A moment hierarchy for spins 1/2 on a cube with a bridging site beside each edge

All 20 sites have spin s = 1/2. H = Σ J Sᵢ·Sⱼ over 36 bonds:
J = 2 on 1–9, 1–10, 1–11, 2–9, 2–12, 2–13, 3–12, 3–14, 3–15, 4–10, 4–14, 4–16, 5–16, 5–17, 5–18, 6–11, 6–17, 6–19, 7–13, 7–19, 7–20, 8–15, 8–18, 8–20
J = 1 on 1–2, 1–4, 1–6, 2–3, 2–7, 3–4, 3–8, 4–5, 5–6, 5–8, 6–7, 7–8
It has 1,048,576 states and 48 site symmetries. Enclose its ground-state energy E₀.

Bounds are rounded outwards (lower ones down, upper ones up). Gaps and percentages come from the printed bounds.

Luttinger–Tisza. As a matrix, J + diag(μ) ⪰ 0 for μ = 3 on {1…8} and 4 on {9…20}. Then H + ½Σ μSᵢ² is a sum of squares, and E₀ ≥ −½Σ μ s(s+1) = −½(8×3×0.75 + 12×4×0.75) ≥ −27.000. With s² instead, unentangled states have ⟨H⟩ ≥ −9.000.

Or split H into solvable pieces and their symmetry images, and add up the minima. S(A) sums the spins on the sites A:
  S₁·S(9,10,11) ≥ −(1/2)×(3/2 + 1) = −1.25 [8 images]
  0.5 S(1,2,9)² ≥ 0.5×(1/2)×(3/2) = 0.375 [12 images]
Pairs in several pieces get their full J: 2×1 = 2 on 1–9 (and pairs equivalent by symmetry). Subtract the squares' s(s+1) terms, 18×0.75 = 13.5. So E₀ ≥ −8×1.25 + 12×0.375 − 13.5 = −19. Luttinger–Tisza's optimum would make S₁·S(9,10,11) ≈ −2.25, below its minimum.

Matrix-product states of spin 2 keeping 10, 30, 100 and 300 multiplets (4 s) certify E₀ ≤ −16.772, −16.963, −16.970 and −16.970. From below, minimize ⟨H⟩ over moments that obey ⟨O†O⟩ ≥ 0 for O in a growing span of operators, and two commutator conditions that any ground state meets. Quadratics are Sᵢ·Sⱼ, Sᵢ×Sⱼ and the symmetric traceless tensors SᵢᵃSⱼᵇ. Gaps are relative to the best trial energy, −16.970:
  the identity and the 20 spins, which is Luttinger–Tisza with the best μ (10 moments, <0.1 s): E₀ ≥ −27.000, gap 59%
  + quadratics on the 36 bonds (60 moments, 0.1 s): E₀ ≥ −18.257, gap 7.6%
  + quadratics on 120 pairs within distance 2 (302 moments, 0.6 s): E₀ ≥ −17.608, gap 3.8%
  + quadratics on all 190 pairs (375 moments, 1 s): E₀ ≥ −17.397, gap 2.5%
  + ⟨[H, Sᵢ·Sⱼ×Sₖ]⟩ = 0 (375 moments, 0.8 s): E₀ ≥ −17.343, gap 2.2%
  + ⟨[O†, [H, O]]⟩ ≥ 0 (375 moments, 3 s): E₀ ≥ −17.295, gap 1.9%
  + Sᵢ(Sⱼ·Sₖ) and Sᵢ·Sⱼ×Sₖ on connected sites (1357 moments, 9 s): E₀ ≥ −17.066, gap 0.57%
So −0.8533 ≤ E₀/20 ≤ −0.8485. Entanglement gains at least −9 + 16.97 = 7.97, and the enclosure's width, 0.096, is 1.2% of that.

The quadratics gain 9.603 in reaching −17.397. That bound falls to −17.735 (4% of the gain lost) without Sᵢ·Sⱼ, falls to −17.571 (2% of the gain lost) without Sᵢ×Sⱼ and falls to −17.436 (under 1% of the gain lost) without the tensors.

Uncertified mean ⟨Sᵢ·Sⱼ⟩ in the last relaxation (trial state in brackets), for 154 of the 190 pairs:
  distance 1: 0.117 (0.116) on 12 pairs like 1–2, −0.385 (−0.383) on 24 pairs like 1–9
  distance 2: 0.070 (0.070) on 12 pairs like 1–3, −0.101 (−0.102) on 48 pairs like 1–12, 0.179 (0.178) on 24 pairs like 9–10
  distance 3: 0.057 (0.058) on 4 pairs like 1–8, −0.076 (−0.081) on 24 pairs like 1–15
  distance 4: 0.098 (0.107) on 6 pairs like 9–18
The pieces' gap of 12% arises as the trial state's unrounded correlations give S₁·S(9,10,11) ≈ −1.15 against −1.25 and 0.5 S(1,2,9)² ≈ 0.48 against 0.375.

With ⟨H⟩ at most the trial energy, quadratics and commutators certify that in any ground state ⟨Sᵢ·Sⱼ⟩, averaged over the 12 pairs like 1–2, is in [0.049, 0.148], out of [−0.75, 0.25]. Likewise 0.6 ≤ S(S+1) ≤ 8.2, so the total spin is between 1 and 2.